Order of two Bloch levels at H in a hexagonal lattice with space group P6̄m2

A particle in the infinite continuum has H = −∇² + V, with

V = −0.4 C₁ + 0.1 C₂
C₁ = cos z
C₂ = [sin x − sin y − sin(x − y)] cos z

The coordinates are the phases bᵢ·r of the cell's reciprocal basis, so ∇² = ∂x² + ∂x∂y + ∂y² + 0.5∂z², with energies in units of ħ²b₁²/2m. Reciprocal vectors G = (h, j, l) have integer entries, and |G|² = h² + hj + j² + 0.5l².

At Bloch vectors ±k, with k = (1/3, 1/3, 1/2), sector A is odd under (x, y, z) → (−x + y, y, z) and (−y, −x, −z). Sector B is even under (−x + y, y, z), and odd under (x, x − y, −z). Bound their lowest levels, E_A and E_B, and Δ = E_B − E_A.

Bounds are rounded outwards (lower ones down, upper ones up). Percentages, and bounds on Δ for this V, come from the printed numbers.

Term by term V ≥ −(0.4×1 + 0.1×3) = −0.7, and subdividing the cell proves V ≥ v = −0.66.

Sector A has symmetrized waves of kinetic energy 11/24, 35/24, 35/24, …, of which six are needed.

function | kinetic energy t | mean square
f₁ = [sin(2x/3 − y/3) − sin(x/3 − 2y/3) − sin(x/3 + y/3)] cos(z/2) | 11/24 | 3/4
f₂ = [sin(2x/3 − y/3) − sin(x/3 − 2y/3) − sin(x/3 + y/3)] cos(3z/2) | 35/24 | 3/4
f₃ = [cos(5x/3 − 4y/3) − cos(5x/3 − y/3) − cos(4x/3 − 5y/3) + cos(4x/3 + y/3) + cos(x/3 − 5y/3) − cos(x/3 + 4y/3)] cos(z/2) | 59/24 | 3/2
f₄ = [cos(5x/3 − 4y/3) − cos(5x/3 − y/3) − cos(4x/3 − 5y/3) + cos(4x/3 + y/3) + cos(x/3 − 5y/3) − cos(x/3 + 4y/3)] cos(3z/2) | 83/24 | 3/2
f₅ = [sin(2x/3 − y/3) − sin(x/3 − 2y/3) − sin(x/3 + y/3)] cos(5z/2) | 83/24 | 3/4
f₆ = [cos(5x/3 − 4y/3) − cos(5x/3 − y/3) − cos(4x/3 − 5y/3) + cos(4x/3 + y/3) + cos(x/3 − 5y/3) − cos(x/3 + 4y/3)] cos(5z/2) | 131/24 | 3/2

C₁f₁ = (1/2) f₁ + (1/2) f₂
C₂f₁ = (1/4) f₃ + (1/4) f₄
Vf₁ = −0.2 f₁ − 0.2 f₂ + 0.025 f₃ + 0.025 f₄
C₁f₂ = (1/2) f₁ + (1/2) f₅
C₂f₂ = (1/4) f₃ + (1/4) f₆
Vf₂ = −0.2 f₁ + 0.025 f₃ − 0.2 f₅ + 0.025 f₆

So f₁ has energy θ = 11/24 − 0.2 = 31/120, and squared couplings (after normalization) w₂ = 0.2² = 0.04, w₃ = 0.025²×2 = 0.00125 and w₄ = 0.025²×2 = 0.00125. Orthogonal to f₁ and f₂, H ≥ t + v ≥ 35/24 − 0.66 = 479/600. So E = 0.2239 is a lower bound if the Schur complement of H − E on f₁ and f₂ is nonnegative. Each other function lowers that by at most the product of its couplings over t + v − E, which leaves 3/4 × [[a, b], [b, c]], with
a = 1033/30000 − 0.00125/(47233/30000) − 0.00125/(77233/30000) ≥ 0.03315
c = 37033/30000 − 0.00125/(47233/30000) − 0.04/(77233/30000) − 0.00125/(137233/30000) ≥ 1.21782
|b| = |−0.2 − 0.00125/(47233/30000)| ≤ 0.2008
As a > 0 and ac ≥ b², E_A ≥ 0.2239. From above, f₁ + u f₂ has energy (31/120 − 0.4 u + (35/24) u²)/(1 + u²), and u = 0.16 gives E_A ≤ 0.2259.

Sector B starts at t = 11/24, 35/24, 35/24, …, of which six are needed.

function | t | mean square
g₁ = [cos(2x/3 − y/3) + cos(x/3 − 2y/3) + cos(x/3 + y/3)] sin(z/2) | 11/24 | 3/4
g₂ = [cos(2x/3 − y/3) + cos(x/3 − 2y/3) + cos(x/3 + y/3)] sin(3z/2) | 35/24 | 3/4
g₃ = [sin(5x/3 − 4y/3) − sin(5x/3 − y/3) + sin(4x/3 − 5y/3) − sin(4x/3 + y/3) − sin(x/3 − 5y/3) + sin(x/3 + 4y/3)] sin(z/2) | 59/24 | 3/2
g₄ = [sin(5x/3 − 4y/3) − sin(5x/3 − y/3) + sin(4x/3 − 5y/3) − sin(4x/3 + y/3) − sin(x/3 − 5y/3) + sin(x/3 + 4y/3)] sin(3z/2) | 83/24 | 3/2
g₅ = [cos(2x/3 − y/3) + cos(x/3 − 2y/3) + cos(x/3 + y/3)] sin(5z/2) | 83/24 | 3/4
g₆ = [sin(5x/3 − 4y/3) − sin(5x/3 − y/3) + sin(4x/3 − 5y/3) − sin(4x/3 + y/3) − sin(x/3 − 5y/3) + sin(x/3 + 4y/3)] sin(5z/2) | 131/24 | 3/2

C₁g₁ = −(1/2) g₁ + (1/2) g₂
C₂g₁ = (1/4) g₃ − (1/4) g₄
Vg₁ = 0.2 g₁ − 0.2 g₂ + 0.025 g₃ − 0.025 g₄
C₁g₂ = (1/2) g₁ + (1/2) g₅
C₂g₂ = −(1/4) g₃ − (1/4) g₆
Vg₂ = −0.2 g₁ − 0.025 g₃ − 0.2 g₅ − 0.025 g₆

Here θ = 11/24 + 0.2 = 79/120, and w₂ = 0.2² = 0.04, w₃ = 0.025²×2 = 0.00125 and w₄ = 0.025²×2 = 0.00125. Keeping g₁ and g₂, with E = 0.608 below 35/24 − 0.66:
a = 151/3000 − 0.00125/(3571/3000) − 0.00125/(6571/3000) ≥ 0.0487
c = 2551/3000 − 0.00125/(3571/3000) − 0.04/(6571/3000) − 0.00125/(12571/3000) ≥ 0.8307
|b| = |−0.2 + 0.00125/(3571/3000)| ≤ 0.199
As a > 0 and ac ≥ b², E_B ≥ 0.608. From above, g₁ + u g₂ has energy (79/120 − 0.4 u + (35/24) u²)/(1 + u²), and u = 0.24 gives E_B ≤ 0.612.

So far 0.3821 ≤ Δ ≤ 0.3881, which already puts A lower. Now let P project on a sector's n functions of least kinetic energy, listed above or not. Ritz's upper bound ignores the rest. Schur's lower bound keeps the couplings to them, but lowers V to −0.66 among them. Aronszajn's lowers W = V + 0.66 ≥ 0 to WP(PWP)⁻¹PW, and also bounds the second level, which Temple's inequality needs.

sector | n | Ritz (upper) | Schur | Aronszajn | Temple | (upper − best lower)/splitting | time
A | 1 | 0.259 | 0.191 | 0.199 | 0.179 | 16% | 4 ms
A | 3 | 0.2259 | 0.2239 | 0.2239 | 0.2218 | 0.52% | 4 ms
A | 9 | 0.224266 | 0.224248 | 0.224249 | 0.224188 | 0.0044% | 4 ms
A | 21 | 0.22425080 | 0.22425062 | 0.22425062 | 0.22424952 | 4.7×10⁻⁵% | 5 ms
B | 1 | 0.66 | 0.51 | 0.53 | 0.35 | 34% | 4 ms
B | 3 | 0.6112 | 0.6090 | 0.6090 | 0.6064 | 0.57% | 4 ms
B | 9 | 0.609662 | 0.609632 | 0.609632 | 0.609519 | 0.0078% | 4 ms
B | 21 | 0.60963630 | 0.60963608 | 0.60963608 | 0.60963462 | 5.7×10⁻⁵% | 5 ms

Hence 0.38538528 ≤ Δ ≤ 0.38538568, and A is lower. Among all the levels at this k (uncertified), E_A is band 2 and E_B is band 5.

First-order perturbation theory gives Δ = 0.4. Second order gives 31/120 − 0.04/1 − 0.00125/2 − 0.00125/3 ≈ 0.2173 for A, which is provably too low, by about 1.8% of |Δ|. For B it gives 79/120 − 0.04/1 − 0.00125/2 − 0.00125/3 ≈ 0.6173, which is provably too high, by about 2.0% of |Δ|.

By Hellmann–Feynman, ⟨C⟩ is a level's slope in that term's amplitude. The means in the converged states are uncertified, and the last column is proved.

term | mean in f₁ | in state A | in g₁ | in state B | Δ without the term
C₁ | 1/2 | 0.65 | −1/2 | −0.24 | [−0.000001, 0.000001]
C₂ | 0 | −0.03 | 0 | −0.01 | [0.384, 0.385]